Driven Jaynes–Cummings model with a Kerr term: bounds on ⟨σz⟩

A doublet (σz = ±1, σ₊ = σ₋† = |↑⟩⟨↓|) couples to an untruncated oscillator a. In units of a's quantum,
H = a†a + 0.25σz + 0.02a†²a² + 0.2(aσ₊ + a†σ₋) + (σ₊ + σ₋).
Enclose ⟨σz⟩ in the lowest of the states that H connects to |0,↓⟩ (no quanta).

Bounds are rounded outwards (lower ones down, upper ones up), and pivots are rounded down. Widths come from the printed numbers.

aσ₊ annihilates |0,↓⟩, and σ₊ and a†σ₋ alternately generate |0,↓⟩, |0,↑⟩, |1,↓⟩, |1,↑⟩, |2,↓⟩, …. In this chain d(n) = ⟨n|H|n⟩ and β(n) = ⟨n−1|H|n⟩², counting sites from 0.
|j,↓⟩: d(2j) = 0.02j² + 0.98j − 0.25, β(2j) = 0.04j.
|j,↑⟩: d(2j+1) = 0.02j² + 0.98j + 0.25, β(2j+1) = 1.
Thus d = −0.25, 0.25, 0.75, 1.25, 1.79, 2.29, 2.87, 3.37, … and β = 0, 1, 0.04, 1, 0.08, 1, 0.12, 1, ….

The lowest state is a trial state for H + εσz, whose lowest level therefore obeys E(ε) ≤ E(0) + ε⟨σz⟩. So E(0) is needed from above, and E(±ε) from below. The state ψ = (50, −40, 6, −3) has Σψ² = 4145 and Σdψ² = −625 + 400 + 27 + 11.25 = −186.75, and the links subtract 2(2000√1 + 240√0.04 + 18√1) ≥ 4132, so ⟨H⟩ ≤ (−186.75 − 4132)/4145 ≤ −1.0419. Its own value of σz, (−2500 + 1600 − 36 + 9)/4145 ≈ −0.224, is no bound.

For ε = 0.05, d(2j) = 0.02j² + 0.98j − 0.3 and d(2j+1) = 0.02j² + 0.98j + 0.3. For any weight q > 0, a link can lower the energy by at most qψ(n)² + (β/q)ψ(n−1)², by a completed square. So H ≥ diag R, with R(n) = d(n) − q(n) − β(n+1)/q(n+1) and q(0) = 0. The weights q(2j) = j and q(2j+1) = 2 give
R(2j) = 0.02j² + 0.98j − 0.3 − j − 0.5 = 0.02j² − 0.02j − 0.8,
R(2j+1) = 0.02j² + 0.98j + 0.3 − 2 − 0.04 = 0.02j² + 0.98j − 1.74.
Beyond site 3, R(n) ≥ R(4) = −0.76 ≥ x = −1.055, so there the pivots of H − x, eliminated inwards by p(n) = d(n) − x − β(n+1)/p(n+1), are at least q(n). From q(4) = 2, rounding down:
p(3): 2.355 − 0.08/2 → 2.315
p(2): 1.755 − 1/2.315 → 1.323
p(1): 1.355 − 0.04/1.323 → 1.3247
p(0): 0.755 − 1/1.3247 → 0.0001
All are positive, so E(0.05) ≥ −1.055.

For ε = −0.05, d(2j) = 0.02j² + 0.98j − 0.2 and d(2j+1) = 0.02j² + 0.98j + 0.2. The same q gives R(2j) = 0.02j² − 0.02j − 0.7 and R(2j+1) = 0.02j² + 0.98j − 1.84. Beyond site 3, R(n) ≥ R(4) = −0.66 ≥ x = −1.0317, and from q(4) = 2:
p(3): 2.2317 − 0.08/2 → 2.1917
p(2): 1.8317 − 1/2.1917 → 1.3754
p(1): 1.2317 − 0.04/1.3754 → 1.2026
p(0): 0.8317 − 1/1.2026 → 0.0001
So E(−0.05) ≥ −1.0317.

Hence ⟨σz⟩ ≥ (−1.055 + 1.0419)/0.05 = −0.262 and ⟨σz⟩ ≤ (−1.0419 + 1.0317)/0.05 = −0.204. With more digits in the energies:
last site kept | ε | lower | upper | width/range of σz
1 | ±0.1 | −0.43 | −0.02 | 0.21
1 | ±0.01 | −1.77 | 1.32 | 1.5
1 | ±0.001 | −15.6 | 15.2 | 15
3 | ±0.1 | −0.279 | −0.186 | 0.047
3 | ±0.01 | −0.245 | −0.222 | 0.012
3 | ±0.001 | −0.30 | −0.16 | 0.070
7 | ±0.1 | −0.278 | −0.187 | 0.046
7 | ±0.01 | −0.2380 | −0.2288 | 0.0046
7 | ±0.001 | −0.23385 | −0.23294 | 4.6e-4

The curvature −E″(0) ≈ 0.91 adds about 0.91|ε| to the width at small ε, while errors in the energies are divided by |ε|. From the row with last site 7 and ε = ±0.001, −0.23385 ≤ ⟨σz⟩ ≤ −0.23294.